An undecomino in the magnetic field B = 1.5

■ ■ · ·
■ ■ ■ ·
■ ■ ■ ■
■ ■ · ·

These unit squares have the origin at the picture's lower left corner. Bound the lowest eigenvalue λ₁ of the continuum (−i∇ − A)², with curl A = B and hard walls.

Bounds, including that on |A|, are rounded outwards (lower ones down, upper ones up). Percentages come from the printed bounds.

The flux is 1.5×11/2π = 2.63 quanta. Take A = B(−0.6y + 1.2, 0.4x − 0.5).

hull corner | A/B | squared
(0, 4) | (−1.2, −0.5) | 1.69
(0, 0) | (1.2, −0.5) | 1.69
(2, 0) | (1.2, 0.3) | 1.53
(4, 1) | (0.6, 1.1) | 1.57
(4, 2) | (0, 1.1) | 1.21
(2, 4) | (−1.2, 0.3) | 1.53

So |A| ≤ 1.3B, and by the triangle inequality no √λₙ moves faster than 1.3 per unit of B. If the bound so carried for level n exceeds Ritz value n − 1, Lehmann–Goerisch restores tight lower bounds below n. Each step thus spends at least one level. At B = 0, where Lehmann–Goerisch starts the chain from Liu's bound on a higher level, 2.2729 ≤ λ₁ ≤ 2.2732. Each row carries one bound to the next field, checks it against the Ritz value below it, and encloses λ₁ there.

at the old B | new B | carried bound | Ritz | λ₁
λ₁₈ ≥ 27.40 | 0.11 | (√27.40 − 0.143)² ≥ 25.92 | λ₁₇ ≤ 25.74 | 2.274 to 2.275
λ₁₇ ≥ 25.53 | 0.17 | (√25.53 − 0.078)² ≥ 24.74 | λ₁₆ ≤ 24.54 | 2.276 to 2.278
λ₁₆ ≥ 24.31 | 0.25 | (√24.31 − 0.104)² ≥ 23.29 | λ₁₅ ≤ 23.14 | 2.281 to 2.282
λ₁₄ ≥ 22.60 | 0.45 | (√22.60 − 0.26)² ≥ 20.19 | λ₁₃ ≤ 20.01 | 2.300 to 2.302
λ₁₃ ≥ 19.97 | 0.51 | (√19.97 − 0.078)² ≥ 19.27 | λ₁₂ ≤ 19.17 | 2.308 to 2.310
λ₁₂ ≥ 18.98 | 0.63 | (√18.98 − 0.156)² ≥ 17.64 | λ₁₁ ≤ 17.54 | 2.327 to 2.328
λ₁₁ ≥ 17.48 | 0.78 | (√17.48 − 0.195)² ≥ 15.88 | λ₁₀ ≤ 15.78 | 2.356 to 2.357
λ₁₀ ≥ 15.71 | 0.84 | (√15.71 − 0.078)² ≥ 15.09 | λ₉ ≤ 14.99 | 2.369 to 2.371
λ₉ ≥ 14.91 | 1.01 | (√14.91 − 0.221)² ≥ 13.25 | λ₈ ≤ 13.19 | 2.412 to 2.414
λ₈ ≥ 13.12 | 1.11 | (√13.12 − 0.13)² ≥ 12.19 | λ₇ ≤ 12.14 | 2.441 to 2.442
λ₇ ≥ 12.03 | 1.2 | (√12.03 − 0.117)² ≥ 11.23 | λ₆ ≤ 11.12 | 2.469 to 2.470
λ₆ ≥ 11.05 | 1.39 | (√11.05 − 0.247)² ≥ 9.468 | λ₅ ≤ 9.374 | 2.535 to 2.536
λ₅ ≥ 9.281 | 1.5 | (√9.281 − 0.143)² ≥ 8.430 | λ₄ ≤ 7.959 | 2.57794 to 2.57824

After 13 steps with 1381 quintic functions (3.7 s), 2.57794 ≤ λ₁ ≤ 2.57824, a width of 0.098% of the magnetic shift, which is about 2.57824 − 2.2729 = 0.30534. Also 4.351 ≤ λ₂ ≤ 4.353 and 5.924 ≤ λ₃ ≤ 5.926. The Landau bound λ₁ ≥ B reaches 58% of λ₁, and the diamagnetic bound, which is the field-free 2.2729, reaches 88%. Uncertified, the field-free state has the position covariance C ≈ [0.267, −0.003; −0.003, 0.386], so its shift B² det C/tr C ≈ 0.355 in the best linear gauge is 1.16 times the true one.